Rydberg blockade on a 6×6 array, at detuning Δ = −1

36 atoms sit on a square grid of spacing 1:
  1  2  3  4  5  6
  7  8  9 10 11 12
 13 14 15 16 17 18
 19 20 21 22 23 24
 25 26 27 28 29 30
 31 32 33 34 35 36
A radius of 1.2 blockades 60 pairs. No such pair may be doubly excited. In units of half the Rabi frequency, H = −Σ σˣᵢ − Δk on the allowed configurations, where k counts excited atoms and Δ = −1. Bound the lowest energy E₀.

Bounds, including those on Hψ/ψ, ⟨k⟩ and the cliques' levels, are rounded outwards (lower ones down, upper ones up). Widths come from the printed bounds.

Keeping the blockade only inside the cliques {1,7}, {2,8}, {3,4}, {5,6}, {9,10}, {11,12}, {13,19}, {14,20}, {15,16}, {17,23}, {18,24}, {21,27}, {22,28}, {25,31}, {26,32}, {29,35}, {30,36}, {33,34} enlarges the space, which can only lower the energy. Each clique is then a superatom whose drive grows as √size, with lowest level −(−1 + √(1 + 4×2))/2 = −1, so E₀ ≥ −18×1 = −18. Keeping it inside the larger parts {1…18} and {19…36}, with 2999 and 2999 states, certified diagonalization gives E₀ ≥ −7.377 − 7.377 = −14.754.

Off-diagonal elements are ≤ 0, so E₀ ≥ min Hψ/ψ for any ψ > 0 (Barta). The N(k) configurations with k excitations leave at most F(k) atoms free to be excited. Take ψ = 0.5ᵏ. Then Hψ/ψ (last column) is lowest for an excited set that leaves the most free:
k | N | F | −k/0.5 + k − 0.5F ≥
0 | 1 | 36 | −18
1 | 36 | 33 | −17.5
2 | 570 | 30 | −17
3 | 5248 | 28 | −17
4 | 31,320 | 26 | −17
5 | 127,960 | 23 | −16.5
6 | 368,868 | 21 | −16.5
7 | 763,144 | 19 | −16.5
8 | 1,143,638 | 17 | −16.5
9 | 1,247,116 | 15 | −16.5
10 | 991,750 | 13 | −16.5
11 | 576,052 | 11 | −16.5
12 | 245,030 | 10 | −17
13 | 76,716 | 8 | −17
14 | 17,834 | 6 | −17
15 | 3120 | 4 | −17
16 | 416 | 3 | −17.5
17 | 40 | 1 | −17.5
18 | 2 | 0 | −18
So this ψ gives E₀ ≥ −18.00. From above, ψ = 0.4ᵏ weights the rows by N×0.16ᵏ, mostly k = 0 (1.2%), k = 1 (6.7%), k = 2 (17.0%), k = 3 (25.1%), k = 4 (24.0%), k = 5 (15.7%), k = 6 (7.2%) and k = 7 (2.4%). The unrounded weights give ⟨k⟩ ≥ 3.561, so E₀ ≤ −(−1 + 2/0.4)⟨k⟩ ≤ −14.24.

Now let ψ be any function of k. Barta gives E₀ ≥ −16.67 if every ratio r(k) = ψ(k+1)/ψ(k) has F(k)r(k) ≤ 16.67 + k − k/r(k−1). Rounding each down:
  r(0) = 16.67/36 → 0.463
  r(1) = (16.67 + 1 − 1/0.463)/33 → 0.47
  r(2) = (16.67 + 2 − 2/0.47)/30 → 0.4804
  r(3) = (16.67 + 3 − 3/0.4804)/28 → 0.4794
  then 0.474, 0.4835, 0.4885, 0.4916, 0.4939, 0.4965, 0.5022, 0.5242, 0.5777, 0.8958, 2.5069, 6.4216, 10.0594, 31.98
and finally 16.67 + 18 − 18/31.98 ≈ 34 ≥ 0. This is a tridiagonal eigenproblem with squared off-diagonals (k+1)F(k) = 36, 66, 90, 112, 130, 138, 147, 152, 153, 150, 143, 132, 130, 112, 90, 64, 51, 18. Rayleigh's upper bound replaces F(k) by its mean (k+1)N(k+1)/N(k), giving 36, 63.3, 82.9, 95.5, 102, 104, 101, 95.9, 88.3, 79.5, 70.3, 61.3, 52.9, 45.6, 39.4, 34.1, 27.8, 16.2.

Barta's and Rayleigh's bounds, each optimized separately, with parameters counted after symmetry and widths relative to the 14.26 that driving provably gains:
  ψ(k), from the two tridiagonal eigenvalues (18 parameters): [−16.67, −14.26], 17%
The larger parts do better from below, and narrow that to [−14.754, −14.26], 3.5%.

Elsewhere ψ(k) gives [−7.81, −7.41] at Δ = −4, [−23.41, −18.97] at Δ = 0, [−46.52, −41.82] at Δ = 2 and [−360.92, −360.80] at Δ = 20. For large Δ the ends approach −18Δ − 18/Δ and −18Δ − 16.2/Δ.